Euler–Rayleigh sums for a confined well in two dimensions

(a) A particle in two dimensions is kept in r < 1, with ∂ψ/∂n = −ψ at r = 1. It has H = p² − λv, with ħ = 1 and v = 1 + 2r⁴. Enclose the coupling λ₁ above which it has a negative level. Also bound the next such coupling λ₂ with the same symmetry.
(b) Enclose the coupling λ₁ above which it has a negative level with angular momentum ℓ = 1. The rest is as in (a).
(c) Enclose the coupling λ₁ above which it has a negative level with angular momentum ℓ = 2. The rest is as in (a).

Bounds are rounded outwards (lower ones down, upper ones up). Gaps and percentages come from the rounded numbers as printed.

(a) The lowest state f is radial. Here ∇²f = f″ + f′/r, with weight r. The wall sets f′(1) = −f(1). The regular solution of −∇²f = λvf is Σ(−λ)ᵏfₖ, with f₀ = 1, and each rⁿ in vfₖ puts rⁿ⁺²/((n + 2)²) into fₖ₊₁. With cₖ = fₖ(1) + fₖ′(1), Σ(−λ)ᵏcₖ is entire of order ½ and equals Π(1 − λ/λⱼ). Newton's identities give sₖ = Σλⱼ⁻ᵏ, and sₖ^(−1/k) < λ₁ < sₖ₋₁/sₖ.

Order 1:
  f₁ = r²/4 + r⁶/18
  c₁ = 3/4 + 7/18 = 41/36
  s₁ = c₁ = 41/36
so λ₁ ≥ 0.878.

Order 2:
  f₂ = r⁴/64 + 5r⁸/576 + r¹²/1296
  c₂ = 5/64 + 5/64 + 13/1296 = 431/2592
  s₂ = c₁s₁ − 2c₂ = 1681/1296 − 431/1296 = 625/648
so λ₁ ≥ 1.0182 and λ₁ ≤ 1.1808.

Order 3:
  f₃ = r⁶/2304 + 23r¹⁰/57600 + 47r¹⁴/508032 + r¹⁸/209952
  c₃ = 7/2304 + 253/57600 + 235/169344 + 19/209952 = 9165019/1028764800
  s₃ = c₁s₂ − c₂s₁ + 3c₃ = 25625/23328 − 17671/93312 + 9165019/342921600 = 160455797/171460800
so λ₁ ≥ 1.02235 and λ₁ ≤ 1.03066.

So 1.02235 ≤ λ₁ ≤ 1.03066, a gap of 0.81% of λ₁ itself. Numerically (uncertified) λ₁ ≈ 1.022589. On the same scale the lower bounds 0.87800, 1.01820 and 1.02235 miss it by 14%, 0.43% and 0.023%, and the upper bounds 1.18080 and 1.03066 by 15% and 0.79%.

Removing the first term from s₂, which works best, gives λ₂ ≥ (625/648 − 1/1.03066²)^(−1/2) ≥ 6.5, against about 11.8 (uncertified).

(b) Writing ψ = re^(iθ)f(r) makes f a radial function in 4 dimensions, with ∇²f = f″ + 3f′/r and weight r³. The wall sets f′(1) = −2f(1). The regular solution of −∇²f = λvf is Σ(−λ)ᵏfₖ, with f₀ = 1, and each rⁿ in vfₖ puts rⁿ⁺²/((n + 2)(n + 4)) into fₖ₊₁. With cₖ = fₖ(1) + fₖ′(1)/2, Σ(−λ)ᵏcₖ is entire of order ½ and equals Π(1 − λ/λⱼ).

Order 1:
  f₁ = r²/8 + r⁶/24
  c₁ = 1/4 + 1/6 = 5/12
  s₁ = c₁ = 5/12
so λ₁ ≥ 2.4.

Order 2:
  f₂ = r⁴/192 + 7r⁸/1920 + r¹²/2016
  c₂ = 1/64 + 7/384 + 1/288 = 43/1152
  s₂ = c₁s₁ − 2c₂ = 25/144 − 43/576 = 19/192
so λ₁ ≥ 3.178 and λ₁ ≤ 4.211.

Order 3:
  f₃ = r⁶/9216 + 3r¹⁰/25600 + 157r¹⁴/4515840 + r¹⁸/362880
  c₃ = 1/2304 + 9/12800 + 157/564480 + 1/36288 = 73301/50803200
  s₃ = c₁s₂ − c₂s₁ + 3c₃ = 95/2304 − 215/13824 + 73301/16934400 = 3529/117600
so λ₁ ≥ 3.2179 and λ₁ ≤ 3.2977.

So 3.2179 ≤ λ₁ ≤ 3.2977, a gap of 2.5% of λ₁ itself. Numerically (uncertified) λ₁ ≈ 3.22171. On the same scale the lower bounds 2.4000, 3.1780 and 3.2179 miss it by 26%, 1.4% and 0.12%, and the upper bounds 4.2110 and 3.2977 by 31% and 2.4%.

Removing the first term from s₂, which works best, gives λ₂ ≥ (19/192 − 1/3.2977²)^(−1/2) ≥ 11.9, against about 21.8 (uncertified).

(c) Writing ψ = r²e^(2iθ)f(r) makes f a radial function in 6 dimensions, with ∇²f = f″ + 5f′/r and weight r⁵. The wall sets f′(1) = −3f(1). The regular solution of −∇²f = λvf is Σ(−λ)ᵏfₖ, with f₀ = 1, and each rⁿ in vfₖ puts rⁿ⁺²/((n + 2)(n + 6)) into fₖ₊₁. With cₖ = fₖ(1) + fₖ′(1)/3, Σ(−λ)ᵏcₖ is entire of order ½ and equals Π(1 − λ/λⱼ).

Order 1:
  f₁ = r²/12 + r⁶/30
  c₁ = 5/36 + 1/10 = 43/180
  s₁ = c₁ = 43/180
so λ₁ ≥ 4.18.

Order 2:
  f₂ = r⁴/384 + r⁸/480 + r¹²/2880
  c₂ = 7/1152 + 11/1440 + 1/576 = 89/5760
  s₂ = c₁s₁ − 2c₂ = 1849/32400 − 89/2880 = 3391/129600
so λ₁ ≥ 6.18 and λ₁ ≤ 9.14.

Order 3:
  f₃ = r⁶/23040 + r¹⁰/19200 + 13r¹⁴/725760 + r¹⁸/570240
  c₃ = 1/7680 + 13/57600 + 221/2177280 + 7/570240 = 112489/239500800
  s₃ = c₁s₂ − c₂s₁ + 3c₃ = 145813/23328000 − 3827/1036800 + 112489/79833600 = 3564163/898128000
so λ₁ ≥ 6.316 and λ₁ ≤ 6.594.

So 6.316 ≤ λ₁ ≤ 6.594, a gap of 4.4% of λ₁ itself. Numerically (uncertified) λ₁ ≈ 6.3330. On the same scale the lower bounds 4.180, 6.180 and 6.316 miss it by 34%, 2.4% and 0.27%, and the upper bounds 9.140 and 6.594 by 44% and 4.1%.

Removing the first term from s₂, which works best, gives λ₂ ≥ (3391/129600 − 1/6.594²)^(−1/2) ≥ 17.7, against about 32.9 (uncertified).